The equation of state of the extended Hubbard model on a two-dimensional net with pentagons and three sites per cell

Spin-½ electrons move on an infinite two-dimensional lattice with sites A, B and C in each cell. Each cell's bonds, with the far end's cell offset in brackets, are of three types:
  α: A–C
  β: B–C, B–A(1,0)
  γ: A–C(0,1), C–A(1,1)
Coordination numbers are 4 for A and C, and 2 for B.

  H = Σ_bonds [−t T_ij + V n_i n_j] + Σ_sites U d_i,

with T_ij = Σ_σ (c†_iσ c_jσ + h.c.), n_i = n_i↑ + n_i↓ and d_i = n_i↑ n_i↓. Here t = 1, V = 3 and U = 8. Let e(n) be the ground-state energy per site at n electrons per site. What do bounds on it prove about the chemical potential, the charge gap at n = 4/3 and phase separation?

Bounds are rounded outwards (lower ones down, upper ones up), the lines' intercepts down and trial values Φ up. Percentages come from the printed numbers.

Lower bounds come from Anderson's argument. In a symmetry-averaged state equivalent terms have equal means, so one cell of H − μ Σ n_i has the same mean as any cluster operator h with the same total coefficient for each type of term. That mean is at least the lowest level of h over all particle numbers. The equivalent sites are A ~ C. The coefficients are optimized on the sites A00 B00 C00 A11, and then on B00 C00 A10 A11 C11 B12 C12 A22, in 3 s a point. Sites are named by position, so B10 is site B of cell (1,0). Upper bounds are from mean-field states or strips in matrix-product states of bond dimension up to 64. The gap between the two is given relative to the energy that the upper bound gains over uncorrelated sites, filled at random so as to minimize just the on-site terms.

At n = 4/3, with sites numbered from 1 as listed, the coefficients on four sites, at μ = 19.78, round to
  h = −T_13 − 2 T_23 − 2 T_34 + 1.66 d_1 + 10.42 d_3 + 3.92 d_4 + 8 d_2 + 3 n_1 n_3 + 6 n_2 n_3 + 6 n_3 n_4 − 3.98 n_1 − 27.19 n_3 − 8.39 n_4 − 19.78 n_2.
With 0, 1, 2, … electrons the lowest levels are about 0.00, −27.93, −46.36, −53.47, −54.365, −54.367, −54.366, −48.89, −34.68. The proved minimum gives e ≥ [−54.3674 + 19.78 × 4]/3 ≥ 8.250. A separate certificate, not shown, has less rounded coefficients, and its own minimum over all particle numbers gives 8.251.

The table's other lower bounds, including all those on 8 sites, come from separate certificates that are not shown. Unless stated otherwise, what follows uses the better lower bound in each row. Each certificate holds at every density, as a line of slope μ below e(n).
n | lower bound, 4 sites | lower bound, 8 sites | upper bound | uncorrelated sites | gap | the better bound's line
1/3 | −0.897 | −0.763 | −0.461 | 0.556 | 30% | −0.534 − 0.688n
2/3 | −0.058 | 0.257 | 0.614 | 2.222 | 22% | −3.998 + 6.382n
1 | 3.042 | 3.433 | 4.035 | 5.000 | 62% | −8.978 + 12.411n
4/3 | 8.251 | 8.733 | 8.971 | 11.556 | 9.2% | −19.602 + 21.251n
5/3 | 16.701 | 17.009 | 17.144 | 19.222 | 6.5% | −31.72 + 29.237n
Exactly, e(0) = 0 and e(2) = 28.

Since e is convex, its slopes on either side of n lie between those of any chords to a lower and a higher density. The best chords give:
  n = 1/3: μ ≥ (−0.763 − 0)/(1/3) ≥ −2.29 and μ ≤ (0.614 + 0.763)/(1/3) ≤ 4.14
  n = 2/3: μ ≥ (0.257 + 0.461)/(1/3) ≥ 2.15 and μ ≤ (4.035 − 0.257)/(1/3) ≤ 11.34
  n = 1: μ ≥ (3.433 − 0.614)/(1/3) ≥ 8.45 and μ ≤ (8.971 − 3.433)/(1/3) ≤ 16.62
  n = 4/3: μ ≥ (8.733 − 4.035)/(1/3) ≥ 14.09 and μ ≤ (17.144 − 8.733)/(1/3) ≤ 25.24
  n = 5/3: μ ≥ (17.009 − 8.971)/(1/3) ≥ 24.11 and μ ≤ (28 − 17.009)/(1/3) ≤ 32.98
The charge gap at n = 4/3, the jump of the slope, is at most 25.24 − 14.09 = 11.15. Chords cannot show that it is positive.

If two densities coexist, e is linear between them. That rules out these pairs, and any that enclose them:
  0 and 2/3: mixed with weights 1/2 and 1/2, they have energy at least 0.128, but e(1/3) ≤ −0.461;
  1/3 and 1: mixed with weights 1/2 and 1/2, they have energy at least 1.335, but e(2/3) ≤ 0.614;
  2/3 and 4/3: mixed with weights 1/2 and 1/2, they have energy at least 4.495, but e(1) ≤ 4.035;
  1 and 5/3: mixed with weights 1/2 and 1/2, they have energy at least 10.221, but e(4/3) ≤ 8.971;
  4/3 and 2: mixed with weights 1/2 and 1/2, they have energy at least 18.366, but e(5/3) ≤ 17.144.

At a given μ the density minimizes e − μn. A line a + sn and a trial value Φ of e − μn then require a + (s − μ)n ≤ Φ.
  At μ = 5.5 the state with n = 2/3 reaches −3.052, so n ≥ (−3.052 + 0.534)/(−0.688 − 5.5) ≥ 0.40 and n ≤ (−3.052 + 8.978)/(12.411 − 5.5) ≤ 0.86.
  At μ = 11.5 the state with n = 1 reaches −7.465, so n ≥ (−7.465 + 3.998)/(6.382 − 11.5) ≥ 0.67 and n ≤ (−7.465 + 19.602)/(21.251 − 11.5) ≤ 1.25.
  At μ = 17.5 the state with n = 4/3 reaches −14.362, so n ≥ (−14.362 + 8.978)/(12.411 − 17.5) ≥ 1.05 and n ≤ (−14.362 + 19.602)/(21.251 − 17.5) ≤ 1.40.
  At μ = 23.5 the state with n = 4/3 reaches −22.362, so n ≥ (−22.362 + 19.602)/(21.251 − 23.5) ≥ 1.22 and n ≤ (−22.362 + 31.720)/(29.237 − 23.5) ≤ 1.64.